A Delsarte–Yudin test of an eigenspace embedding of the point graph of a generalized quadrangle of order (3, 3) with all antipodes as a ground state of 1/(r² + 1) on S²³

N = 80 classical particles lie on the unit sphere in ℝ²⁴, and r is the chord between two. The energy E sums 1/(r² + 1) over all 3160 pairs, and E₀ is its minimum. The candidate is the vertices of the point graph of a generalized quadrangle of order (3, 3), which is distance-regular with intersection array {12, 9; 1, 4}, projected on the eigenspace 2 of its adjacency matrix and normalized, together with their negatives.

Bounds are rounded outwards (lower ones down, upper ones up). Unlike other decimals, differences from a bound (also as percentages) use its printed value, and shares of the slack are rounded so that they add up.

A vertex has 12, 27 others at graph distances 1, 2. The eigenvalue equation for the inner products t_i at distance i reads 12t₁ = 2, 1 + 2t₁ + 9t₂ = 2t₁, so they are 1/6, −1/9. Their squares sum to 5/3 over all vertices, which confirms the dimension 40/(5/3) = 24. The negatives repeat each count with the opposite sign.

With t = x·y = 1 − r²/2, a pair has f(t) = 1/(3 − 2t). The zonal polynomials of S²³ are P₁ = t, P₂ = (24t² − 1)/23, P₃ = (26t³ − 3t)/23, P₄ = (728t⁴ − 156t² + 3)/575, … Decimals are calculated from unrounded values, and then rounded.
t | partners n | f | P₂ | P₃ | P₄
−1 | 1 | 1/5 | 1 | −1 | 1
−1/6 | 12 | 3/10 | −1/69 | 41/2484 | −5/3726
−1/9 | 27 | 9/29 | −19/621 | 217/16767 | 311/150903
1/9 | 27 | 9/25 | −19/621 | −217/16767 | 311/150903
1/6 | 12 | 3/8 | −1/69 | −41/2484 | −5/3726
So E/N = ½ Σ n f = 38279/2900. The candidate's structure factors S_k = 1 + Σ n P_k are S₁ = 0, S₂ = 0, S₃ = 0, S₄ = 11620/5589, so it's a 3-design. Any configuration's S_k are sums of squares, and for h = Σ c_k P_k,
2E/N = 80c₀ − h(1) + Σ n (f − h) + Σ_(k≥1) c_k S_k.
A bound needs h ≤ f and c₁, c₂, … ≥ 0.

In an ideal 3-design, the 79 partners would have Σt = −1, Σt² = 7/3, Σt³ = −1. Gauss quadrature puts them at the roots of 165t² + 69t − 4, that is at −0.4698, 0.0516, with weights 9.74, 69.26. Let h touch f nearby. The divided differences of f at −7/15, −7/15, 1/15, 1/15 are
order 0: 15/59, 15/59, 15/43, 15/43
order 1: 450/3481, 450/2537, 450/1849
order 2: 13500/149683, 13500/109091
order 3: 0.062923676
Newton's products expand as
t + 7/15 = 7/15 + P₁
(t + 7/15)² = 467/1800 + (14/15) P₁ + (23/24) P₂
(t + 7/15)²(t − 1/15) = 583/27000 + (317/1170) P₁ + (299/360) P₂ + (23/26) P₃
So h = 0.33932292 + 0.23049964 P₁ + 0.13869427 P₂ + 0.055663252 P₃. The slack f − h = (405000/6436369)(t + 7/15)²(t − 1/15)²/(3/2 − t) is nonnegative on [−1, 1). Hence E₀/N ≥ (80c₀ − h(1))/2 ≈ (80 × 0.33932292 − 0.76418008)/2, and
13.19082 ≤ E₀/N ≤ 13.19966.

These bounds differ by 0.00884, which is 3.9% of the 0.224 saved over random positions. Of the slack, 46.1% comes from t = −1, 12.6% from t = −1/6, 23.8% from t = −1/9, 4.6% from t = 1/9 and 12.9% from t = 1/6. The candidate is not a ground state: numerical descent reaches a verified E/N ≤ 13.19524, which is below the candidate's E/N by 0.00442, or 50% of the gap. So 13.19082 ≤ E₀/N ≤ 13.19524.

Lower degrees give 13.05 (degree 1, contacts at −0.013) and 13.159 (degree 2, contacts at −1, 0.017).